A Delsarte–Yudin test of the axes through the tensor product of simplices with 6 and 6 vertices as a ground state of 1/r⁴ on ℝP²⁴

N = 36 undirected axes in ℝ²⁵ act as classical particles. Two at an angle θ have the distance r = sin θ. The energy E sums 1/r⁴ over all 630 pairs, and E₀ is its minimum. The candidate is the axes through the tensor products of unit vectors to the vertices of regular simplices of 6 and 6 points.

Bounds are rounded outwards (lower ones down, upper ones up). Unlike other decimals, differences from a bound (also as percentages) use its printed value.

Inner products multiply. Changing a factor contributes −1/5 and −1/5 respectively, in 5 and 5 ways. For axes these inner products are squared.

With t = cos²θ, a pair has f(t) = 1/(1 − t)². The zonal polynomials of ℝP²⁴ are P₁ = (25t − 1)/24, P₂ = (261t² − 54t + 1)/208, P₃ = (9889t³ − 4495t² + 435t − 5)/5824, … Decimals are calculated from unrounded values, and then rounded.
t | partners n | f | P₁ | P₂ | P₃
1/625 | 25 | 390625/389376 | −1/25 | 1717/390625 | −0.00074098
1/25 | 10 | 625/576 | 0 | −29/8125 | 1426/1421875
So E/N = ½ Σ n f = 13990625/778752. The candidate's structure factors S_k = 1 + Σ n P_k are S₁ = 0, S₂ = 218196/203125, S₃ = 0.99150, so it's a 1-design. Any configuration's S_k are sums of squares, and for h = Σ c_k P_k,
2E/N = 36c₀ − h(1) + Σ n (f − h) + Σ_(k≥1) c_k S_k.
A bound needs h ≤ f and c₁, c₂, … ≥ 0.

Interpolating f at its own 1/625, 1/625, 1/25, 1/25 gives Newton coefficients 390625/389376, 2.009631, 3.181915, 4.448402, and h = 1.096698 + 2.727614 P₁ + 3.994034 P₂ + 2.619829 P₃. It proves E₀/N ≥ 14.521, and misses the candidate by (c₂S₂ + c₃S₃)/2 ≈ 3.44.

With S₁ = 0 the 35 partners have the mean t = 11/875, so Jensen's inequality suggests a tangent nearby. At t = 1/80, f = 6400/6241 and f′ = 2.076915, so the tangent is h = 533760/493039 + (983040/493039) P₁. The slack f − h = (6400/493039)(t − 1/80)²(239 − 160t)/(1 − t)² is nonnegative on [0, 1). Hence E₀/N ≥ (36c₀ − h(1))/2 = (36 × 533760/493039 − 19200/6241)/2, and
17.9484 ≤ E₀/N ≤ 17.9655.

These bounds differ by 0.0171, which is 1.4% of the 1.24 saved over random positions. Of the slack, 27.2% comes from t = 1/625 and 72.8% from t = 1/25. The candidate is not a ground state: numerical descent reaches a verified E/N ≤ 17.9498, which is below the candidate's E/N by 0.0156, or 91% of the gap. So 17.9484 ≤ E₀/N ≤ 17.9498.